Free energy of the spin-1 Ising antiferromagnet in a field on the trilayer square lattice

The infinite trilayer square lattice has sites A, B and C in each cell (x,y). The bonds are A–A(1,0), A–A(0,1), A–B, B–B(1,0), B–B(0,1), B–C, C–C(1,0), C–C(0,1) and their translates, where a bare letter means cell 0. Each site has a spin σ = +1, 0 or −1. The Boltzmann weight has a factor (3/4)^(σᵢσⱼ) for each bond and 4^σᵢ for each site. Z sums these weights on a box of N sites with free boundaries. Bound p = lim (ln Z)/N, which is −βf per site.

Bounds are rounded outwards (lower ones down, upper ones up). Gaps and percentages come from the printed numbers.

Give the states +, 0, − independent probabilities (27/46, 13/46, 3/23) on A and C; (19/34, 5/17, 5/34) on B. By Gibbs–Bogoliubov, p is at least any state's entropy plus its mean log weight, here 0.94604 + 0.51624 ln(3/4) + 0.44160 ln 4, so p ≥ 1.4097.

Order the sites by y, then x, then letter, and write the weight as a product of one factor W per site, which depends on that site and on a few earlier ones, its shield. Summing over the last site turns its W into a number R(shield), and so on backwards, so each site multiplies Z by between min R and max R. Moving a positive factor from some sites in one W to their translates in another leaves p unchanged, and can make R more even. Each site is numbered 0, and its shield 1, 2, … is the first k of its list, but always includes those before the semicolon, with which it interacts.
A: A(−1,0), A(0,−1); B(−1,0), B(0,−1), A(1,−1), B(1,−1), C(−1,0)
B: A, B(−1,0), B(0,−1); C(−1,0), B(1,−1), C(0,−1), C(1,−1)
C: B, C(−1,0), C(0,−1); C(1,−1), B(1,−1), C(2,−1), A

With nothing moved, only the sites that interact with site 0 matter.
A: W = (3/4)^(σ₀σ₁ + σ₀σ₂) · 4^σ₀, so R(++) = 9/4 + 1 + 4/9 = 133/36, R(+0) = R(0+) = 3 + 1 + 1/3 = 13/3, R(+−) = R(00) = R(−+) = 4 + 1 + 1/4 = 21/4, R(0−) = R(−0) = 16/3 + 1 + 3/16 = 313/48, R(−−) = 64/9 + 1 + 9/64 = 4753/576.
B: W = (3/4)^(σ₀σ₁ + σ₀σ₂ + σ₀σ₃) · 4^σ₀. The 27 sums run from R(+++) = 1.6875 + 1 + 0.5926 ≈ 3.280 to R(−−−) = 9.48 + 1 + 0.11 = 10.59.
C: W = (3/4)^(σ₀σ₁ + σ₀σ₂ + σ₀σ₃) · 4^σ₀. The 27 sums run from R(+++) = 1.6875 + 1 + 0.5926 ≈ 3.280 to R(−−−) = 9.48 + 1 + 0.11 = 10.59.
Hence, rounding outwards, 133/36 × 3.280 × 3.280 ≤ e^(3p) ≤ 4753/576 × 10.59 × 10.59, and 1.227 ≤ p ≤ 2.277.

At k = 2, move factors from 1 of A to 0 of A; 2 of A to 0 of A; 2 of B to 0 of B; 3 of B to 0 of B; 1 of C to 0 of B; 2 of C to 0 of C and 3 of C to 0 of C.
A: W = (3/4)^(σ₀σ₁ + σ₀σ₂) · 4^σ₀ · (11/13)^(2σ₀ − σ₁ − σ₂), so R(++) = 2.250 + 1.397 + 0.867 = 4.514, R(+0) = R(0+) = 2.538 + 1.182 + 0.550 = 4.270, R(+−) = R(00) = R(−+) = 2.864 + 1 + 0.349 = 4.213, R(0−) = R(−0) = 3.231 + 0.846 + 0.222 = 4.299, R(−−) = 3.645 + 0.716 + 0.141 = 4.502.
B: W = (3/4)^(σ₀σ₁ + σ₀σ₂ + σ₀σ₃) · 4^σ₀ · (5/6)^(2σ₀ − σ₂ − σ₃) · (6/7)^σ₀. The 27 sums run from R(+−−) = 2.205 + 0.694 + 0.219 = 3.118 to R(−++) = 2.5714 + 1.4400 + 0.8064 ≈ 4.818.
C: W = (3/4)^(σ₀σ₁ + σ₀σ₂ + σ₀σ₃) · 4^σ₀ · (7/6)^(−2σ₀ + σ₁ + σ₂ + σ₃). The 27 sums run from R(++−) = 2.571 + 1.167 + 0.529 = 4.267 to R(−−−) = 4.387 + 0.630 + 0.090 = 5.107.
Hence, rounding outwards, 4.213 × 3.117 × 4.267 ≤ e^(3p) ≤ 4.514 × 4.818 × 5.107, and 1.341 ≤ p ≤ 1.571.

Next, arbitrary moved factors are optimized for each side separately, the lower one by a local search. The upper bound is then the Markov entropy decomposition, which replaces the entropy per site by that of a site given its shield. Gaps are relative to Δ = p − 1.0986, the gain over uniformly random states, which is 0.343 at the midpoint of the best bounds.
k | shield states | p ≥ | p ≤ | gap/Δ | time
2 | 63 | 1.416 | 1.492 | 22% | 0.1 s
3 | 81 | 1.417 | 1.480 | 18% | 0.2 s
4 | 243 | 1.423 | 1.466 | 13% | 0.2 s
5 | 729 | 1.431 | 1.455 | 7.0% | 0.7 s
6 | 2,187 | 1.436 | 1.448 | 3.5% | 2 s
7 | 6,561 | 1.4371 | 1.4464 | 2.7% | 16 s

Adding B(1,−1) for A, C(0,−1) for B and C(2,−1) for C at k = 6 divides the gap by 2.0, while adding B(−1,0) for A at k = 3 removes 17% of it. The Bethe approximation, 1.4406, is not excluded by the bounds. At k = 4, the upper bound is 2.277 with nothing moved, 1.492 with one-site factors and 1.466 with pairs, as with all factors.

The local distribution that attains the k = 7 upper bound has, uncertified, ⟨σᵢσⱼ⟩ = 0.052 and ⟨σᵢ⟩ = 0.407, against 0.194 and 0.442 in the product state. With the weight 4^(σᵢ) changed to w^(σᵢ), the bounds on p are these.
w | product state ≥ | k = 4 ≥ | k = 4 ≤
5/3 | 1.141 | 1.155 | 1.234
5/2 | 1.236 | 1.249 | 1.314
3 | 1.295 | 1.309 | 1.365
4 | 1.409 | 1.423 | 1.466
5 | 1.514 | 1.528 | 1.561
6 | 1.611 | 1.623 | 1.650
10 | 1.925 | 1.934 | 1.947